Bounds on the magnetization curve of the spin-1/2 Heisenberg antiferromagnet on a modulated simple cubic lattice, J = (1, 2/3, 3/4)

Spins 1/2 sit on an infinite simple cubic lattice with a periodic pattern of couplings. Its 3D cell has four sites (A1, A2, B1, B2), and A2(1,0,0) is A2 shifted by (1,0,0) cells. Each cell's twelve bonds form three symmetry classes:
class 1, J₁ = 1: A1–A2, A1–A2(1,0,0), A1–A2(0,1,0) (making sheets)
class 2, J₂ = 2/3: A1–B1, A1–B1(1,0,0), A1–B1(1,−1,0), A2–B2, A2–B2(0,−1,0), A2–B2(1,−1,0) (making sheets)
class 3, J₃ = 3/4: B1–B2(0,0,1), B1–B2(−1,0,1), B1–B2(0,−1,1) (making sheets)
H = Σ J Sᵢ·Sⱼ − h Σ Sᶻᵢ counts each bond once, with ħ = 1. Bound the ground-state energy per site e at every h ≥ 0, and the field h* at which all spins become polarized.

Decimal bounds and ranges are rounded outwards (lower ends down, upper ends up). Gaps and the trial energy's size come from the rounded bounds.

Let c₁, c₂, c₃ be the mean of ⟨S·S⟩ over each class, and m that of ⟨Sᶻ⟩, which by site letter is m = (1/2)m(A) + (1/2)m(B). Then e = (3/4)c₁ + c₂ + (9/16)c₃ − hm. A piece with total spin T has Tᶻ ≤ T, so any rising line under its levels, plotted against T, is an operator inequality in Tᶻ. Averaged over the piece's symmetry copies, it holds for these means in any state. S₁, S₂, … are a piece's spins as listed, and a sum of spins shares its letter with its quantum number.

The bond A1–A2 has levels −3/4, 1/4 at T = 0, 1, so c₁ ≥ max[−3/4, 2m(A) − 3/4].
The bond A1–B1 likewise gives c₂ ≥ max[−3/4, m(A) + m(B) − 3/4].
The bond B1–B2(0,0,1) likewise gives c₃ ≥ max[−3/4, 2m(B) − 3/4].
(a) On the six-arm star {A1, A2, B1, A2(1,0,0), A2(0,1,0), B1(1,0,0), B1(1,−1,0)}, K = S₂+…+S₇ and T = S₁+K give S₁·K = (1/2)T(T+1) − (1/2)K(K+1) − 3/8. Its lowest level for each T is −1, −3/2, −2, 3/2 at T = 1/2, 3/2, 5/2, 7/2, and Tᶻ averages to 4m(A) + 3m(B). So
  3c₁ + 3c₂ ≥ max[−2, 14m(A) + (21/2)m(B) − 43/4].
(b) The six-arm star {B1, A1, A1(−1,0,0), B2(0,0,1), A1(−1,1,0), B2(−1,0,1), B2(0,−1,1)} has the levels of (a), and Tᶻ averages to 3m(A) + 4m(B). So
  3c₂ + 3c₃ ≥ max[−2, (21/2)m(A) + 14m(B) − 43/4].
(c) On the square {A1, B2, A2, A2(0,1,0)} (opposite corners first), K = S₁+S₂, L = S₃+S₄ and T = K+L give K·L = (1/2)T(T+1) − (1/2)L(L+1) − (1/2)K(K+1). Its lowest level for each T is −2, −1, 1 at T = 0, 1, 2, and Tᶻ averages to 3m(A) + m(B). So
  2c₁ + 2c₂ ≥ max[−2, 3m(A) + m(B) − 2, 6m(A) + 2m(B) − 3].

Minimizing e under these, with c₁ ≤ 1/4, c₂ ≤ 1/4, c₃ ≤ 1/4, |m(A)| ≤ 1/2 and |m(B)| ≤ 1/2, gives a broken line:
h | optimal c₁, c₂, c₃ | optimal m(A), m(B) | e ≥
0 to 5/8 | −3/4, 1/12, −3/4 | 0, 0 | −173/192
5/8 to 15/8 | −5/12, −1/4, −5/12 | 1/6, 1/6 | −51/64 − (1/6)h
15/8 to 19/8 | −7/24, −3/8, −7/24 | 7/48, 11/48 | −97/128 − (3/16)h
19/8 to 31/8 | −5/24, −7/24, −3/8 | 13/48, 3/16 | −253/384 − (11/48)h
31/8 to 5 | −5/12, −1/12, 1/4 | 1/6, 1/2 | −49/192 − (1/3)h
above 5 | 1/4, 1/4, 1/4 | 1/2, 1/2 | 37/64 − (1/2)h
As e is concave in h, and its slope is at least −1/2, only the corners need proof, each by a positive combination of the inequalities. For example:
  h = 0: e = (5/16)c₃ + (3/4)(c₁ + c₂) + (1/4)(c₂ + c₃) ≥ −15/64 − 1/2 − 1/6 = −173/192
  h = 19/8: e = (1/16)(c₂ − m(A) − m(B)) + (3/8)(c₃ − 2m(B)) + (3/16)(c₂ + c₃) + (3/8)(2c₁ + 2c₂ − 3m(A) − m(B)) ≥ −3/64 − 9/32 − 1/8 − 3/4 = −77/64
  h = 5: e = (3/8)(−m(B)) + (3/4)(c₁ − 2m(A)) + (c₂ − m(A) − m(B)) + (9/16)(c₃ − 2m(B)) ≥ −3/16 − 9/16 − 3/4 − 27/64 = −123/64

Trial states give upper bounds. In the cone state the spins have azimuth 0° at A1, 180° at A2, 180° at B1, 0° at B2 in every cell, and one polar angle θ. So e ≤ −(37/64) sin²θ + (37/64) cos²θ − (1/2)h cos θ, which is least at cos θ = (8/37)h, up to 1.
State 1 has A1 and B2 down and the rest up: c₁ = −1/4, c₂ = −1/4, c₃ = −1/4 and m = 0, so e ≤ −37/64.
State 2 has all spins up: c₁ = 1/4, c₂ = 1/4, c₃ = 1/4 and m = 1/2, so e ≤ 37/64 − (1/2)h.

The pieces are added one at a time below. Gaps are relative to 0.578, the size of the trial energy at h = 0. The last column is what the inequalities allow once e is at most the trial energy, before that is rounded.
h | e ≥ from bonds | with (a) | with (b) | with (c) | e ≤ | gap | m over its saturated value
0 | −1.735 | −1.110 | −0.902 | −0.902 | −0.578 (state 1) | 56% | ≤ 0.50
1 | −1.735 | −1.179 | −0.980 | −0.964 | −0.632 (cone) | 57% | ≤ 0.64
2 | −1.735 | −1.318 | −1.188 | −1.133 | −0.794 (cone) | 59% | ≤ 0.76
3 | −1.735 | −1.457 | −1.396 | −1.347 | −1.064 (cone) | 49% | 0.13 to 0.86
4 | −1.735 | −1.617 | −1.617 | −1.589 | −1.442 (cone) | 25% | 0.32 to 0.96

Above h = 5 the lower bound equals the polarized state's energy, so h* ≤ 5. The cone is lower than that state up to h = 37/8. Small tilts εu, with u = 3, −3, −2, 2 on A1, A2, B1, B2, do better. As Σ(uᵢ − uⱼ)² is 108, 150 and 48 by class, they change a cell's energy by ε²/2 times hΣSᵢuᵢ² − ΣJSᵢSⱼ(uᵢ − uⱼ)² = 13h − 61, which is negative for h < 61/13. So 4.692 ≤ h* ≤ 5.000.